Boundary terms in a cluster bound for the t–J model on a branched chain with five sites per cell at n = 3/10

Spin-½ electrons move on an infinite one-dimensional lattice with sites A, B, C, D and E in each cell, and the operators c are projected so that no site is doubly occupied. Each cell's bonds, with the far end's cell offset in brackets, are of four types:
  α: A–B, A–D
  β: A–E
  γ: C–E
  δ: C–C(1)
Coordination numbers are 3 for A and C, 1 for B and D, and 2 for E.

  H = Σ_bonds [−t T_ij + J(S_i·S_j − (1/4) n_i n_j)],

with T_ij = Σ_σ (c†_iσ c_jσ + h.c.), n_i = n_i↑ + n_i↓ and S_i the spin at i. Here t = 1 and J = 0.2. There are n = 3/10 electrons per site, or 3/2 per cell, and e is the ground-state energy per site.

Take the cluster A0 B0 C0 D0 E0 A1 C1 E1, with sites numbered 1 to 8 in that order. Sites are named by position, so B1 is site B of cell 1. Which equalities between the means of equivalent operators raise its lower bound on e most, starting from equal weights?

Bounds are rounded outwards (lower ones down, upper ones up). Gaps and percentages come from the printed numbers.

Averaging a ground state over the lattice's symmetries keeps its energy and gives equivalent terms equal means. The equivalent sites are B ~ D. So if a cluster operator h has the same total coefficient, for each type of term, as one cell of H − μ Σ n_i, then 5e − 1.5μ = ⟨h⟩, which is at least the lowest level λ of h over all sectors of particle number and Sᶻ. Each bound has its own best μ, and a cluster's means refer to a mixture of the lowest states of h with the right density. The cluster has the bonds α 12 14, β 15 68, γ 35 78, δ 37. Equal weights give
  h = −(T_12 + T_14 + T_37) − 0.5(T_15 + T_35 + T_68 + T_78) + 0.2(S_1·S_2 + S_1·S_4 + S_3·S_7) − 0.05(n_1 n_2 + n_1 n_4 + n_3 n_7) + 0.1(S_1·S_5 + S_3·S_5 + S_6·S_8 + S_7·S_8) − 0.025(n_1 n_5 + n_3 n_5 + n_6 n_8 + n_7 n_8) − μ[0.5(n_1 + n_3 + n_5 + n_6 + n_7 + n_8) + (n_2 + n_4)],
and e ≥ −0.6079 at μ ≈ −1.03. The largest sector has 560 states. Some of the means that should agree are (uncertified)
  T_15 0.404, T_68 0.591;
  S_1·S_5 −0.026, S_6·S_8 −0.007;
  n_1 n_5 0.067, n_6 n_8 0.010;
  S_3·S_5 −0.020, S_7·S_8 −0.082;
  n_3 n_5 0.043, n_7 n_8 0.119;
  n_1 0.570, n_6 0.264;
  n_3 0.463, n_7 0.434;
  n_5 0.186, n_8 0.367.

Upper bounds come from trial states. Uncorrelated sites, filled at random, have energy −0.0045. A Fermi sea with one fixed spin direction on each site (a net spin of 0.15 per site) gives e ≤ −0.5288. Matrix-product states of bond dimension 16, 40 and 100 give e ≤ −0.5348, −0.5366 and −0.5367. A gap is the distance from a lower bound to −0.5367, relative to the energy −0.0045 + 0.5367 = 0.5322 gained over the uncorrelated sites.

If operators F and G are equivalent in the lattice, a multiple of F − G may be added to h, and the best one forces ⟨F⟩ = ⟨G⟩. Below, operators are averaged over the permutations generated by (2 4). We write S_ij = ½ c†_i σ c_j + h.c. (σ being the Pauli matrices). For the five types of operator whose means disagree most, among simple ones on up to three orbitals, imposing just the most violated relation gives
  n_1 − n_6, with mean 0.306: e ≥ −0.5920;
  n_1 T_37 − n_6 T_37, with mean 0.244: e ≥ −0.5943;
  n_1 T_68 − n_6 T_15, with mean 0.229: e ≥ −0.5946;
  T_68 − T_15, with mean 0.187: e ≥ −0.6040;
  n_8 T_37 − n_5 T_37, with mean 0.182: e ≥ −0.6033.
Each step below makes such trials and keeps the best, reoptimizing all coefficients. An arrow is a translation, and ~ another symmetry.
step | F | G | their sites | ⟨F⟩, ⟨G⟩ before | both after | lower bound | its rise as a share of the starting gap
1 | n_1 | n_6 | A0 → A1 | 0.570, 0.264 | 0.490 | −0.5920 | 22%
2 | T_68 | T_15 | A1 E1 → A0 E0 | 0.660, 0.507 | 0.563 | −0.5897 | 3.2%
3 | n_1 T_67 | n_6 T_13 | A0 A1 C1 ~ A1 A0 C0 | 0.126, 0.075 | 0.100 | −0.5895 | 0.3%
4 | S_6·S_37 | S_1·S_37 | A1 C0 C1 ~ A0 C0 C1 | −0.156, −0.267 | −0.227 | −0.5892 | 0.4%
5 | n_5 T_36 | n_8 T_17 | E0 C0 A1 ~ E1 A0 C1 | 0.043, 0.029 | 0.035 | −0.5892 | 0%
6 | T_78 | T_35 | C1 E1 → C0 E0 | 0.382, 0.360 | 0.370 | −0.5891 | 0.1%
7 | n_5 T_13 | n_8 T_67 | E0 A0 C0 → E1 A1 C1 | 0.064, 0.050 | 0.057 | −0.5890 | 0.1%
8 | n_1 T_56 | n_6 T_18 | A0 E0 A1 ~ A1 A0 E1 | 0.043, 0.033 | 0.038 | −0.5890 | 0%
9 | T_67 | T_13 | A1 C1 → A0 C0 | 0.205, 0.196 | 0.202 | −0.5890 | 0%

Steps 3, 4, 5, 7, 8 and 9 bring in operators that h did not contain. Rounded to three decimals, the final certificate, at μ = −1.154, adds to h
  0.39(n_1 − n_6) + 0.181(T_68 − T_15) + 0.061(n_1 T_67 − n_6 T_13) + 0.007(S_6·S_37 − S_1·S_37) + 0.056(n_5 T_36 − n_8 T_17) + 0.026(T_78 − T_35) + 0.065(n_5 T_13 − n_8 T_67) + 0.017(n_1 T_56 − n_6 T_18) + 0.012(T_67 − T_13).
With 0, 1, 2, … electrons the lowest levels are about 0.00, −0.75, −1.214, −1.214, −0.79, −0.05, 1.08, 2.69, 5.06. The proved minimum gives e ≥ [−1.2140 − 1.154 × 1.5]/5 = −0.5890.

Optimizing the weights of H's terms imposes 9 relations and gives −0.5891. Whole families add to that:
family | more relations | lower bound | share of that gap closed
+ S_k·S_ij | 30 | −0.5889 | 0.4%
+ n_k T_ij | 30 | −0.5889 | 0.4%
+ n_k S_i·S_j | 30 | −0.5889 | 0.4%
+ the families on up to two orbitals together | 12 | −0.5891 | 0%
+ the families on up to three orbitals together | 112 | −0.5889 | 0.4%
The single families' largest mismatches at the optimized weights are S_6·S_37 −0.221 against S_1·S_37 −0.232; n_1 T_36 0.080 against n_6 T_17 0.065; n_6 S_1·S_7 −0.048 against n_1 S_3·S_6 −0.054.
The families S_i·S_j, T_ij, n_i n_j and n_k n_i n_j, with 22 relations in all, gain next to nothing alone and have no row. The last row took 5 s from a warm start, and the nine chosen relations reach 99.5% of its gain over their starting point.

The gap 0.0522 of the best bound splits among the terms of H by the difference of their uncertified means:
term | coefficient per site | mean in the bound | in the best trial state | part of the gap
T_ij on β bonds | −0.2 | 0.559 | 0.544 | 0.003
T_ij on γ bonds | −0.2 | 0.369 | 0.451 | −0.016
T_ij on δ bonds | −0.2 | 0.854 | 0.522 | 0.066
S_i·S_j on δ bonds | 0.04 | −0.008 | −0.033 | −0.001
n_i n_j on δ bonds | −0.01 | 0.016 | 0.095 | −0.001
Seven smaller terms, not listed, make up 0.001.

Result: −0.5889 ≤ e ≤ −0.5367, a gap of 9.8%. The lower bound comes from adding the family S_k·S_ij, by a separate certificate that is not shown. The best mean-field energy found, −0.5288, is too high by 0.0079 to 0.0601.